Three different atoms in a one-dimensional trap

Atoms A, B and C of masses 1, 6 and 1 move on a continuous line, each in a harmonic trap with ħ = ω = 1. Pairs repel by gδ(x − x′), with g(AB) = 1, g(AC) = 1 and g(BC) = 10. E is the lowest level of even parity of the internal motion, without the centre of mass's ½.

Bounds are rounded outwards (lower ones down, upper ones up). Gaps come from the printed numbers.

In mass-scaled coordinates this is a plane oscillator, where a pair of reduced mass μ makes a δ line of strength γ = g√μ: 1√(6/7) = 0.92582 for AB, 1√(1/2) = 0.70711 for AC and 10√(6/7) = 9.2582 for BC. Each ordering fills a wedge of angle φ, with cos²φ = (6/7) × (1/2)/1² = 3/7 (49.11°) for BAC, cos²φ = (6/7) × (6/7)/6² = 1/49 (81.79°) for ABC and cos²φ = (1/2) × (6/7)/1² = 3/7 (49.11°) for ACB. Free levels are 1, 3, 3, 3, 5, 5, 5, 5, …, and hard cores on all three pairs give 1 + 180°/81.79° in ABC, so 1 ≤ E ≤ 3.201.

In the free state with (0, 0) quanta along and across AB, √π V = 0.92582 + 0.70711 + 9.2582 ≈ 10.891, so first order estimates 1 + 10.891/√π = 7.145, beyond even the hard-core value.

Weinstein weakens each line by letting it act on only n Hermite modes. With G their free resolvent, each negative eigenvalue of 1/γ + G(ε) is a level lifted above ε. Take ε = 2.2 and the mode exp(−x²/2), which leaves 1.7 for the motion across. On one line G = Γ(−0.6)/2Γ(−0.1) = 0.1730. Between lines √π G = Σⱼ C(2j, j) 4⁻ʲ cos²ʲφ/(2j + 1 − ε):
AB and AC: −1/1.2 + (3/14)/0.8 + (27/392)/2.8 + (135/5488)/4.8 + 0.00922/6.8 + …, so the whole series gives G = −0.3012
AB and BC: −1/1.2 + (1/98)/0.8 + (3/19208)/2.8 + 2.66×10⁻⁶/4.8 + 4.74×10⁻⁸/6.8 + …, so G = −0.4629
AC and BC: −1/1.2 + (3/14)/0.8 + (27/392)/2.8 + (135/5488)/4.8 + 0.00922/6.8 + …, so G = −0.3012.
On AB, AC and BC, 1/γ + G = [[1.0801 + 0.1730, −0.3012, −0.4629], [−0.3012, 1.4142 + 0.1730, −0.3012], [−0.4629, −0.3012, 0.1080 + 0.1730]], with eigenvalues −0.0018, 1.36 and 1.77. Of one free level under 2.2, none can stay, so E ≥ 2.2. At 2.25, [[1.298, −0.272, −0.444], [−0.272, 1.632, −0.272], [−0.444, −0.272, 0.326]] lifts zero of one, too few.

Rayleigh–Ritz with polynomials in each wedge's polar coordinates gives upper bounds. Gaps are relative to the shift from 1, about 1.46.
n | trial functions | lower | upper | gap | time
1 | 7 | 2.20 | 2.51 | 21% | 70 ms
2 | 19 | 2.432 | 2.459 | 1.8% | 70 ms
4 | 61 | 2.4529 | 2.4576 | 0.32% | 90 ms
8 | 127 | 2.4563 | 2.4576 | 0.089% | 0.14 s
16 | 271 | 2.45720 | 2.45756 | 0.025% | 0.32 s
32 | 433 | 2.45744 | 2.45756 | 0.0082% | 0.75 s
So 2.45744 ≤ E ≤ 2.45756. Eight modes give 2.055 without AB (whose trial ⟨V⟩ is 0.278), 2.244 without AC (whose trial ⟨V⟩ is 0.126) and 1.634 without BC (whose trial ⟨V⟩ is 0.095).

The same methods enclose the other low levels of this symmetry.
level | free | bounds (lower at n = 8) | all cores hard
second | 3 | [3.255478, 3.255505] | 1 + 180°/49.11° ≈ 4.665 in BAC
third | 3 | [4.128208, 4.128218] | 1 + 180°/49.11° ≈ 4.665 in ACB
fourth | 3 | [4.3587, 4.3621] | 3 + 180°/81.79° ≈ 5.201 in ABC
fifth | 5 | [5.083752, 5.083757] | 1 + 360°/81.79° ≈ 5.402 in ABC
sixth | 5 | [5.229332, 5.229382] | 3 + 180°/49.11° ≈ 6.665 in BAC

Scaling all couplings:
g(AB), g(AC), g(BC) | lower at n = 16 | upper
0.1, 0.1, 1 | 1.456786 | 1.456805
0.5, 0.5, 5 | 2.12227 | 2.12251
2, 2, 20 | 2.78623 | 2.78656
10, 10, 100 | 3.12436 | 3.12448